The fifth ⁴S level of Fe²³⁺, by projecting the repulsion

Fe²³⁺ has three electrons around a clamped point nucleus of charge Z = 26. In the continuum, H = Σᵢ(pᵢ²/2 − 26/rᵢ) + Σᵢ<ⱼ 1/rᵢⱼ hartree. The sector ⁴S has spin 3/2, L = 0 and even parity, with multiplets at E₁ ≤ E₂ ≤ …. Enclose E₅.

Bounds and ranges are rounded outwards (lower ends down, upper ends up), with the blocks' levels rounded down. The shares kept and each step's gap come from the printed numbers.

Without repulsion the orbitals lie at −338/n², and ⁴S begins with 1s2s3s and 1s2p3p at −460.0556; 1s2s4s and 1s2p4p at −443.625; 1s2s5s and 1s2p5p at −436.02. So E₅ ≥ −436.02. As Z → ∞ the fifth level becomes 99.0% 1s2s5s and 1.0% 1s2p5p. The hydrogenic Slater integrals of 1s2s5s, in units of Z, are F⁰ = 17/81, G⁰ = 16/729 for 1s2s; F⁰ = 756167/20155392, G⁰ = 0.001177 for 1s5s; F⁰ = 0.03434, G⁰ = 0.001098 for 2s5s.

For a projector P on pair functions, Cauchy–Schwarz gives 1/r₁₂ ≥ P(P r₁₂ P)⁻¹P (Bazley). With a single function this replaces ⟨1/r₁₂⟩ by 1/⟨r₁₂⟩. At Z = 26 the three pairs of 1s2s5s ⁴S are:
pair | number | ⟨1/r₁₂⟩ | ⟨r₁₂⟩ | share kept
1s2s ³S | 1 | F⁰ − G⁰ = 4.886 | 0.2408 | 85%
1s5s ³S | 1 | F⁰ − G⁰ = 0.9448 | 1.444 | 73%
2s5s ³S | 1 | F⁰ − G⁰ = 0.8643 | 1.462 | 79%
Summed over pairs, that keeps 5.53 of a repulsion of 6.70. With 1s2p5p mixed in, the first-order repulsion is 0.25709Z = 6.68.

Let P cover all pairs from 1s–5s, 2p–5p, so that an electron outside this set feels no repulsion. Lower all omitted orbitals of each l to the first of them, written for instance ≥6s (Fox). This comparison Hamiltonian splits into blocks. The inner block, with all three in the set, has 40 states, starting at −451.7924, −450.4105, −436.8965, −435.9202 and −430.1479. The others have infinitely degenerate levels. Here are the lowest few, one for each symmetry of the core, which is named by its largest component:
1s2s ³S + ≥6s: −418.1205 − 338/36 ≥ −427.5094
1s2p ³P° + ≥6p: −417.3436 − 338/36 ≥ −426.7325
1s + ≥3d, ≥3d: −338.0000 − 338/9 − 338/9 ≥ −413.1112
No such block undercuts −430.1479, so E₅ ≥ −430.1479.

Next we add hydrogenic shells or compact orbitals r^(l+j) exp(−20.8r), j = 0, 1, …, whose one-electron levels are also replaced by lower bounds. Compact (1,1) means one s and one p in all. At each step E₅ lies above the lesser of the two block columns, and below full CI in the same orbitals, all verified in interval arithmetic. Gaps are relative to 6.5865, the best CI energy's rise above −436.02, and times leave out the integrals and the other moves.
step | added | states | inner block's fifth level | lowest other block | CI | gap | seconds | other moves tried, and their gaps
1 | 1s–5s, 2p–5p | 40 | −430.1479 | ³S + ≥6s at −427.5094 | −429.2589 | 13% | 0.05 | –
2 | compact (1,1) | 80 | −429.7304 | ³S + ≥6s at −427.1381 | −429.2723 | 7.0% | 0.02 | 6s: 11%
3 | 6s | 105 | −429.6519 | ³P° + ≥6p at −426.3021 | −429.3727 | 4.2% | 0.04 | compact (2,2,1): 4.8%
4 | compact (2,2,1) | 191 | −429.5467 | ³P° + ≥6p at −426.1623 | −429.3913 | 2.4% | 0.08 | 7s: 3.6%
5 | compact (3,3,2,1) | 338 | −429.4992 | ³P° + ≥6p at −426.1321 | −429.4043 | 1.4% | 0.1 | 7s: 1.8%
6 | compact (5,4,3,2) | 653 | −429.4612 | ³P° + ≥6p at −426.1177 | −429.4215 | 0.60% | 0.2 | 7s: 1.0%
7 | compact (7,6,5,4,3) | 1767 | −429.4448 | ³P° + ≥6p at −426.1051 | −429.4294 | 0.23% | 0.3 | 7s: 0.41%
8 | 7s | 1909 | −429.4427 | ³P° + ≥6p at −426.1051 | −429.4322 | 0.16% | 0.4 | –
9 | 8s | 2064 | −429.4421 | ³P° + ≥6p at −426.1051 | −429.4330 | 0.14% | 0.4 | –
10 | 9s | 2233 | −429.4417 | ³P° + ≥6p at −426.1051 | −429.4333 | 0.13% | 0.5 | –
11 | 10s | 2417 | −429.4416 | ³P° + ≥6p at −426.1051 | −429.4335 | 0.12% | 0.6 | –
Thus −429.4416 ≤ E₅ ≤ −429.4335, from step 11.

These diagnostics are uncertified, and use unrounded values. The last CI state's repulsion of 6.49 comes mainly from the pair symmetries below. The fourth column is the share that the projection misses in each step's own CI state. The last is how far the fifth inner level, whichever state that then is, falls if this symmetry's repulsion is dropped.
symmetry | pairs | repulsion | missed at steps 1–11 | fall
³S | 2.98 | 6.43 | 13%, 4.0%, 2.5%, 0.98%, 0.51%, 0.24%, 0.11%, 0.10%, 0.10%, 0.10%, 0.10% | 6.58
³P° | 0.02 | 0.0612 | 13%, 3.8%, 3.8%, 1.5%, 0.79%, 0.47%, 0.21%, 0.21%, 0.21%, 0.21%, 0.21% | 5.67
In all 0.0067 is missed, 98% of it in ³S pairs, against a last gap of 0.0081. Traces aside, the CI state (in brackets, the inner block's) has 2.981 (2.981) s and 0.019 (0.019) p electrons, and in unscreened orbitals it includes 95.4% (95.4%) 1s2s5s, 2.1% (2.1%) 1s2s6s, 0.92% (0.93%) 1s2p5p and 0.91% (0.90%) 1s2s4s.

The ⁴S continuum starts at the lowest ³S level of Fe²⁴⁺, which a separate calculation puts in [−417.6616, −417.6614]. So E₅ is bound by 11.7719 to 11.7802 hartree (320.32 to 320.56 eV). Step 11's other eigenvalues put E₁ in [−451.0033, −450.9949], E₂ in [−449.2793, −449.2581], E₃ in [−436.1869, −436.1791] and E₄ in [−434.9541, −434.9216]. With the inner block's next level in place of its fifth, the lower bound on E₆ first clears −429.4335 at step 1, with −429.3001, and reaches −428.3852 at step 8, which proves E₆ − E₅ ≥ 1.0483.

Beyond first order, Δ = E₅ + (129/200)Z² − 0.25709Z lies in [−0.1060, −0.0978]. Projection and CI at other charges give:
Si¹¹⁺, Z = 14 (1s–11s, 2p–6p + 25 compact): E₅ in [−122.9230, −122.9189], Δ in [−0.1023, −0.0981]
Ar¹⁵⁺, Z = 18 (1s–10s, 2p–5p + 25 compact): E₅ in [−204.4559, −204.4504], Δ in [−0.1036, −0.0980]